Magnetization steps of spins 1/2 on a 16-site fragment of the honeycomb lattice

All 16 sites have spin s = 1/2. H = Σ J Sᵢ·Sⱼ over 17 bonds:
J = 1 on 1–2, 1–3, 2–4, 3–5, 4–6, 5–6, 5–7, 7–8, 8–9, 8–10, 10–11, 11–12, 11–13, 12–14, 13–15, 14–16, 15–16
Bound the lowest energy E(S) of each total spin. With M the total Sᶻ, which M are provably the ground state's in H − hM?

Bounds on E(S) are rounded outwards (lower ones down, upper ones up), and the largest ε is rounded up. Gaps, steps and percentages come from the printed numbers.

The polarized state has E(8) = 17×0.25 = 4.25. A magnon Σ uᵢS⁻ᵢ lowers this by ε if εuᵢ = Σⱼ J sⱼ(uᵢ − uⱼ). Here Σⱼ J sⱼ is 1 on {1,2,3,4,6,7,10,12…16}, 1.5 on {5,8,11} and 0.5 on {9}, which leads to ε(ε − 1/2)⁴(ε − 1)(ε − 3/2)²(ε − 2)(ε³ − 4ε² + 4ε − 1/8)(ε⁴ − 5ε³ + 8ε² − (35/8)ε + 1/2) = 0. The largest ε is the top root of ε⁴ − 5ε³ + 8ε² − (35/8)ε + 1/2, just under 2.3468. Magnons are bosons whose hard cores and SᶻSᶻ repulsion (J > 0) only raise the energy, so E(8 − k) ≥ 4.25 − 2.3468k, and ε is the saturation field.

For S = 3, split H − 2M into solvable pieces, whose minima add up to a lower bound. S(A) sums the spins on the sites A, and a ⊗ b → c gives the sizes of two spins and of their sum. M′ is a piece's own M:
  S₁·S₂ − M′ is least at 1/2 ⊗ 1/2 → 0: −0.75 − 1×0 = −0.75; likewise S₂·S₄, S₁₄·S₁₆ and S₁₅·S₁₆
  S₁·S₃ − M′ is least at 1/2 ⊗ 1/2 → 0: −0.75 − 1×0 = −0.75; likewise S₄·S₆, S₁₂·S₁₄ and S₁₃·S₁₅
  0.25 S₃·S₅ − 0.25M′ is least at 1/2 ⊗ 1/2 → 0: 0.25×(−0.75) − 0.25×0 = −0.1875; likewise S₅·S₆, S₁₁·S₁₂ and S₁₁·S₁₃
  0.75 S₅·S₇ − 0.75M′ is least at 1/2 ⊗ 1/2 → 0: 0.75×(−0.75) − 0.75×0 = −0.5625; likewise S₁₀·S₁₁
  0.5 S₅·S(3,6) − 0.75M′ is least at 1/2 ⊗ 1 → 1/2: 0.5×(−1) − 0.75×(1/2) = −0.875; likewise S₁₁·S(12,13)
  0.25 S₅·S(3,6,7) is least at 1/2 ⊗ 3/2 → 1: 0.25×(−1.25) = −0.3125; likewise S₁₁·S(10,12,13)
  0.5 S₈·S(7,9) − 0.75M′ is least at 1/2 ⊗ 1 → 1/2: 0.5×(−1) − 0.75×(1/2) = −0.875; likewise S₈·S(9,10)
  0.5 S₈·S(7,10) − 0.5M′ is least at 1/2 ⊗ 1 → 1/2: 0.5×(−1) − 0.5×(1/2) = −0.75
Bonds in several pieces get their full J: 0.5 + 2×0.25 = 1 on 3–5; 0.75 + 0.25 = 1 on 5–7; 2×0.5 = 1 on 7–8, 8–9 (and bonds equivalent by symmetry). The pieces' fields total 2×1 = 2 on 1, 2, 4, 14, 15, 16; 1 + 0.75 + 0.25 = 2 on 3, 6, 12, 13; 2×0.75 + 2×0.25 = 2 on 5, 11; 2×0.75 + 0.5 = 2 on 7, 8, 10; 2×0.75 = 1.5 on 9. The field missing on single spins costs at most 0.5×(1/2) = 0.25. The sum is −4×0.75 − 4×0.75 − 4×0.1875 − 2×0.5625 − 2×0.875 − 2×0.3125 − 2×0.875 − 0.75 − 0.25 = −13, so at M = S, E(S) ≥ −13 + 2S.

A moment bound minimizes ⟨H⟩ requiring only ⟨O†O⟩ ≥ 0 for spin polynomials O of a given degree (at degree 3, scalars and vectors on connected sites), and that S² acts as S(S+1) in the moments used. From degree 2 it also uses two facts about a sector's lowest state: ⟨[H, Sᵢ·Sⱼ×Sₖ]⟩ = 0, and ⟨[O, [H, O]]⟩ ≥ 0 for O = Σ c Sᵢ·Sⱼ. At S = 3 the sizes are 39 (<0.1 s), 1190 (2 s) and 1572 (3 s) moments. Certified bounds on E(S), with the pieces retuned for each S:
S | multiplets | magnons ≥ | pieces ≥ | degree 1 ≥ | degree 2 ≥ | degree 3 ≥ | trial ≤
7 | 15 | 1.903 | 1.791 | −6.051 | 1.903 | 1.903 | 1.904
6 | 104 | −0.444 | −0.667 | −7.908 | −0.373 | −0.331 | −0.315
5 | 440 | −2.791 | −3.000 | −9.473 | −2.392 | −2.281 | −2.223
4 | 1260 | −5.138 | −5.000 | −10.744 | −4.180 | −4.049 | −3.947
3 | 2548 | −7.484 | −7.000 | −11.722 | −5.662 | −5.614 | −5.586
2 | 3640 | −9.831 | −7.750 | −12.419 | −6.633 | −6.547 | −6.430
1 | 3432 | −12.178 | −7.750 | −12.633 | −7.229 | −7.216 | −7.212
0 | 1430 | −14.525 | −7.750 | −11.997 | −7.049 | −7.005 | −6.991

Relative to the spectrum's width, about 4.25 + 7.212 = 11.462, the worst gaps to the trial energies are 66% for magnons (at S = 0), 12% for pieces (at S = 3), 69% for degree 1 (at S = 7), 2.0% for degree 2 (at S = 4) and 1.0% for degree 3 (at S = 2).

M = S is lowest wherever its trial energy − hS is below the lower bound − hS′ of every other spin S′. That proves these steps below saturation:
  M = 1 between h = 0 and −6.547 + 7.212 = 0.665
  M = 2 between h = −6.43 + 7.216 = 0.786 and −5.614 + 6.43 = 0.816
  M = 3 between h = −5.586 + 6.547 = 0.961 and −4.049 + 5.586 = 1.537
  M = 5 between h = −2.223 + 4.049 = 1.826 and −0.331 + 2.223 = 1.892
  M = 6 between h = −0.315 + 2.281 = 1.966 and 1.903 + 0.315 = 2.218
  M = 7 between h = 1.904 + 0.331 = 2.235 and 4.25 − 1.904 = 2.346
The widest of these, at 1/8 of the full M, spans 28% of the saturation field. With the upper and lower bounds swapped, the same test shows that S = 0 is never lowest at any h ≥ 0. The table leaves M = 4 undecided. The graph is bipartite, so Lieb–Mattis gives S = 1 at h = 0 without any numerics.